A correlation in the repulsive lattice gas on a three-dimensional net with coordination 4 and 5

The infinite net has sites A, B and C in each cell (x,y,z). The bonds are A–B, A–B(1,0,0), A–C, A–C(0,1,0), A–C(0,0,−1), B–C, B–C(−1,0,0) and their translates, where a bare letter means cell 0. Each site holds n = 0 or 1 particles. The Boltzmann weight has a factor (1/3)^(nᵢnⱼ) for each bond and (1/2)^nᵢ for each site. Bound ⟨nᵢnⱼ⟩ on sites B and B(1,0,0), averaged over the lattice's symmetries, in any periodic Gibbs state.

Bounds are rounded outwards (lower ones down, upper ones up), and the gaps between them come from the printed numbers.

Averaging over lattice symmetries keeps a state Gibbs. In a Gibbs state any finite set of free sites has Boltzmann probabilities given its boundary (the Dobrushin–Lanford–Ruelle equations), but the boundary's distribution is unknown. So any quantity's average lies between its least and greatest conditional mean, and terms that average to zero by symmetry may be added to it first. The tables give these conditional means, with one boundary state for each distinct row of means, and in each ⟨X⟩ is the wanted average.

Let site 0 = A be free, with the boundary 1 = B, 2 = B(1,0,0), 3 = C, 4 = C(0,1,0), 5 = C(0,0,−1). Take X = n₁n₂.
boundary | odds 0:1 | X
00000 | 2:1 | 0
11000 | 18:1 | 1
X is least at 00000, so ⟨X⟩ ≥ 0. X is greatest at 11000, so ⟨X⟩ ≤ 1.

Let sites 0 = A and 1 = B be free, with the boundary 2 = B(1,0,0), 3 = C, 4 = C(0,1,0), 5 = C(0,0,−1), 6 = A(−1,0,0), 7 = C(−1,0,0). Take X = n₁n₂, Y = n₁ and V = n₂. By symmetry ⟨Y⟩ = ⟨V⟩.
boundary | odds 00:01:10:11 | X | Y | V | X + (1/3)(Y − V)
000000 | 12:6:6:1 | 0 | 7/25 | 0 | 0.093
000001 | 36:6:18:1 | 0 | 7/61 | 0 | 0.038
000011 | 108:6:54:1 | 0 | 7/169 | 0 | 0.014
000100 | 36:18:6:1 | 0 | 19/61 | 0 | 0.104
000101 | 108:18:18:1 | 0 | 19/145 | 0 | 0.044
000111 | 324:18:54:1 | 0 | 19/397 | 0 | 0.016
001100 | 108:54:6:1 | 0 | 55/169 | 0 | 55/507
001101 | 324:54:18:1 | 0 | 55/397 | 0 | 0.046
001111 | 972:54:54:1 | 0 | 55/1081 | 0 | 0.017
010011 | 972:18:162:1 | 0 | 19/1153 | 0 | 0.005
010111 | 2916:54:162:1 | 0 | 55/3133 | 0 | 0.006
011100 | 972:162:18:1 | 0 | 163/1153 | 0 | 0.047
011101 | 2916:162:54:1 | 0 | 163/3133 | 0 | 0.017
011111 | 8748:162:162:1 | 0 | 163/9073 | 0 | 0.006
100000 | 36:18:6:1 | 19/61 | 19/61 | 1 | 0.082
100001 | 108:18:18:1 | 19/145 | 19/145 | 1 | −0.159
100011 | 324:18:54:1 | 19/397 | 19/397 | 1 | −0.270
100100 | 108:54:6:1 | 55/169 | 55/169 | 1 | 0.101
100101 | 324:54:18:1 | 55/397 | 55/397 | 1 | −0.149
100111 | 972:54:54:1 | 55/1081 | 55/1081 | 1 | −0.265
101100 | 324:162:6:1 | 163/493 | 163/493 | 1 | 0.108
101101 | 972:162:18:1 | 0.141 | 0.141 | 1 | −0.145
101111 | 2916:162:54:1 | 0.052 | 0.052 | 1 | −0.264
110011 | 2916:54:162:1 | 55/3133 | 55/3133 | 1 | −0.310
110111 | 8748:162:162:1 | 0.018 | 0.018 | 1 | −0.309
111100 | 2916:486:18:1 | 0.142 | 0.142 | 1 | −0.144
111101 | 8748:486:54:1 | 0.0524 | 0.0524 | 1 | −0.263
111111 | 26244:486:162:1 | 0.018 | 0.018 | 1 | −0.309
X is least at 000000, 000001 and twelve other rows, so ⟨X⟩ ≥ 0. X + (1/3)(Y − V) is greatest at 001100, so ⟨X⟩ ≤ 55/507.

Let sites 0 = A, 1 = B and 2 = B(1,0,0) be free, with the boundary 3 = C, 4 = C(0,1,0), 5 = C(0,0,−1), 6 = A(−1,0,0), 7 = C(−1,0,0), 8 = A(1,0,0), 9 = C(1,0,0). Take X = n₁n₂, Y = (n₀n₁ + n₀n₂)/2 and V = (n₁n₃ + n₁n₆ + n₁n₇ + n₂n₃ + n₂n₈ + n₂n₉)/6. By symmetry ⟨Y⟩ = ⟨V⟩.
boundary | X | Y | V | X − (3/5)(Y − V) | X − (5/3)(Y − V)
0000000 | 19/211 | 7/211 | 0 | 0.070 | 0.035
0000001 | 19/511 | 13/511 | 61/3066 | 0.034 | 0.028
0000011 | 19/1411 | 31/1411 | 61/4233 | 63/7055 | 0.001
0000101 | 19/1243 | 19/1243 | 0.0389 | 0.029 | 0.055
0000111 | 1/181 | 37/3439 | 0.033 | 0.019 | 0.043
0001111 | 19/9523 | 55/9523 | 0.028 | 0.015 | 0.039
0010000 | 11/107 | 7/535 | 0 | 0.095 | 0.081
0010001 | 55/1267 | 13/1267 | 0.0222 | 0.051 | 0.063
0010011 | 55/3463 | 31/3463 | 0.016 | 0.020 | 0.028
0010101 | 55/3007 | 19/3007 | 0.044 | 0.041 | 0.081
0010111 | 55/8227 | 37/8227 | 0.03798 | 0.027 | 0.062
0011111 | 0.002 | 0.002 | 0.032 | 0.020 | 0.052
0110000 | 163/1507 | 7/1507 | 0 | 0.105 | 454/4521
0110001 | 0.0461 | 13/3535 | 0.0232 | 0.058 | 0.079
0110011 | 0.017 | 31/9619 | 0.017 | 0.025 | 0.040
0110101 | 0.020 | 19/8299 | 0.046 | 0.046 | 0.093
0110111 | 0.0072 | 0.0016 | 0.0401 | 0.030 | 0.071
0111111 | 0.00265 | 0.00089 | 0.03396 | 0.022 | 0.058
1000011 | 0.0023 | 0.0038 | 0.0302 | 0.018 | 0.046
1000111 | 1/1189 | 0.002 | 0.024 | 0.014 | 0.038
1001111 | 0.0003 | 0.0009 | 0.0165 | 0.010 | 0.026
1010011 | 0.0025 | 0.0014 | 0.0319 | 0.021 | 0.053
1010111 | 0.001 | 0.001 | 0.026 | 0.016 | 0.043
1011111 | 0.0003 | 0.0003 | 0.0176 | 0.011 | 0.029
1110000 | 0.020 | 0.001 | 0.047 | 0.048 | 0.097
1110001 | 0.0074 | 0.0006 | 0.0409 | 0.032 | 0.075
1110011 | 0.0026 | 0.0005 | 0.0326 | 0.022 | 0.056
1110101 | 0.0027 | 0.0003 | 0.0347 | 0.023 | 0.060
1110111 | 0.0009 | 0.0002 | 0.0263 | 0.017 | 0.044
1111111 | 0.0003 | 0.0001 | 0.018 | 0.011 | 0.030
X − (3/5)(Y − V) is least at 0000011, so ⟨X⟩ ≥ 63/7055. X − (5/3)(Y − V) is greatest at 0110000, so ⟨X⟩ ≤ 454/4521.

Using every such identity gives a linear program for the boundary states' probabilities. Each row below adds one set of free sites, which replaces any that it contains. Gaps are relative to |⟨nᵢnⱼ⟩|, which is 0.0515 at the last row's midpoint.
region added | unknowns | ⟨nᵢnⱼ⟩ ≥ | ⟨nᵢnⱼ⟩ ≤ | gap | time
each single site | 25 | 0.000 | 0.238 | 462% | 0.01 s
A, C | 28 | 0.000 | 0.236 | 458% | 0.01 s
A, B | 69 | 0.023 | 0.067 | 85% | 0.02 s
C(0,0,−1), A | 157 | 0.024 | 0.067 | 83% | 0.05 s
A, B, B(1,0,0) | 169 | 0.045 | 0.060 | 29% | 0.05 s
A, B, C | 196 | 0.045 | 0.060 | 29% | 0.06 s
A, B, C, B(1,0,0) | 146 | 0.045 | 0.060 | 29% | 0.04 s
A, B, A(1,0,0), B(1,0,0), B(2,0,0) | 482 | 0.0484 | 0.0538 | 10% | 0.4 s
A, B, C, A(1,0,0), B(1,0,0), B(2,0,0) | 1,240 | 0.0495 | 0.0535 | 7.8% | 8 s
A, B, C, A(1,0,0), B(1,0,0), C(1,0,0), B(2,0,0) | 680 | 0.0495 | 0.0535 | 7.8% | 2 s

In row 7, the range is [0.001, 0.106] from one region and its own symmetries alone, [0.042, 0.070] with identities between single sites and [0.045, 0.060] with those between pairs. With the weight (1/3)^(nᵢnⱼ) changed to w^(nᵢnⱼ), row 7 gives [0.036, 0.062] at w = 1/8, [0.039, 0.061] at w = 1/5, [0.054, 0.063] at w = 1/2 and [0.067, 0.071] at w = 2/3.